Coupled CH₃ and CD₃ tops in 2,6-dimethylpyrazine

In 2,6-dimethylpyrazine (SMILES Cc1cncc(C)n1), top 1 is a CH₃ on C and top 2 a CD₃ on C. Let φᵢ be top i's angle from the potential's minimum, right-handed about the bond that points out to it. With pᵢ = −i∂/∂φᵢ, yᵢ = 1 − cos 3φᵢ and sᵢ = sin 3φᵢ, the model on the torus is, in cm⁻¹,

H = 5.36p₁² + 2.74p₂² − 0.15p₁p₂ + 61y₁ + 61y₂ + 6y₁y₂ − 2s₁s₂.

The potential was fitted to MP2/def2-TZVP energies of relaxed structures (rms error 6 cm⁻¹), and the kinetic terms come from the moments of inertia; the rounded numbers define H. Each pᵢ is conserved modulo 3. Let E(σ₁,σ₂) be the lowest level with pᵢ ≡ σᵢ, and bound E(0,0), E(1,0), E(0,1), E(1,1) and E(1,−1) well enough to order them. All claims are about this model, not about experiment.

Bounds, including derived ones and the separated tops' levels, are rounded outwards (lower ones down, upper ones up), unless marked ≈. The percentage comes from the printed numbers.

First separate the tops, using −0.15p₁p₂ ≥ −0.075(p₁² + p₂²), 6y₁y₂ ≥ 0 and −2s₁s₂ ≥ −(s₁² + s₂²). Then H ≥ h₁ + h₂, with h₁ = 5.285p₁² + 61y₁ − s₁² and h₂ = 2.665p₂² + 61y₂ − s₂². Plane waves with a bounded tail give their two lowest levels from below: h₁ has 33.983 and 101.488 for σ = 0, and 34.626 and 92.229 for σ = ±1; h₂ has 25.102 and 72.532 for σ = 0, and 25.145 and 71.484 for σ = ±1. The sum of the two tops' lowest levels bounds a sector's lowest level. The smaller sum with one top excited, β, bounds its next level.

sector | separable bound | β
(0,0) | 59.085 | 106.515
(1,0) | 59.728 | 107.158
(0,1) | 59.128 | 105.467
(1,1) | 59.771 | 106.11
(1,−1) | 59.771 | 106.11

Against the upper bound E(0,0) ≤ 60.7621511 found below, this is 1.68 too low (2.8% of E(0,0), in 400 ms), whereas the product state closest to the last Ritz vector below gives E(0,0) ≤ 60.7650, 0.0028 higher. Switching on one coupling at a time (uncertified), −0.15p₁p₂ moves the level by −0.0022 and leaves a slack of 0.53; 6y₁y₂ moves the level by 0.45 and leaves a slack of 0.45; −2s₁s₂ moves the level by −0.0040 and leaves a slack of 0.70.

In waves with pᵢ = σᵢ + 3kᵢ, the diagonal is the kinetic energy plus 128, and the elements for a step in (p₁, p₂) are −33.5 for ±(3, 0), −33.5 for ±(0, 3), 2 for ±(3, 3) and 1 for ±(3, −3). Keep |kᵢ| ≤ M. The Ritz vector's mean and variance, evaluated exactly, go into Temple's inequality with β. In the table it first beats the separable bound at M = 2, where it is 60.8595 − 26.739/(106.515 − 60.8595) ≈ 60.274 for E(0,0). Differences between sectors are taken before the levels' bounds are rounded.

M | E(0,0) | E(1,0) − E(0,0) | E(0,1) − E(0,0) | E(1,1) − E(1,−1) | time
1 | [49, 65] | [−17, 17] | [−16, 17] | [−20, 20] | 8 ms
2 | [60.27, 60.86] | [−0.1, 1.3] | [−0.8, 0.8] | [−1.1, 1.1] | 20 ms
3 | [60.7550, 60.7630] | [0.626, 0.644] | [0.025, 0.052] | [−0.020, 0.020] | 30 ms
4 | [60.762112, 60.762154] | [0.63573, 0.63582] | [0.04255, 0.04273] | [−0.00033, −0.00005] | 50 ms
5 | [60.7621509, 60.7621511] | [0.63577, 0.63578] | [0.042679, 0.042680] | [−0.00019387, −0.00019306] | 70 ms
6 | [60.7621510, 60.7621511] | [0.63577, 0.63578] | [0.042679, 0.042680] | [−0.00019347, −0.00019346] | 100 ms

The sign of E(1,0) − E(0,0) is fixed at M = 3, the sign of E(0,1) − E(0,0) is fixed at M = 3 and the sign of E(1,1) − E(1,−1) is fixed at M = 4. The last row's bounds also put E(1,0) − E(0,1) in [0.59309, 0.59310] and E(1,1) − E(1,0) in [0.042896, 0.042897], so the order in 2,6-dimethylpyrazine is E(0,0) < E(0,1) < E(1,0) < E(1,1) < E(1,−1). The splitting E(1,0) − E(0,0) is 19.059 to 19.061 GHz. For independent tops the splittings would add; here the mean of E(1,±1) departs from that by an amount in [0.000314, 0.000315]. Alone, and uncertified, −0.15p₁p₂ would make E(1,1) − E(1,−1) equal to −0.00025, and −2s₁s₂ to 2.5×10⁻⁹.

Gaps and ratios use the printed bounds unless stated. Intermediate decimals and uncertified values are each rounded from full precision. The conclusions use the row M = 6.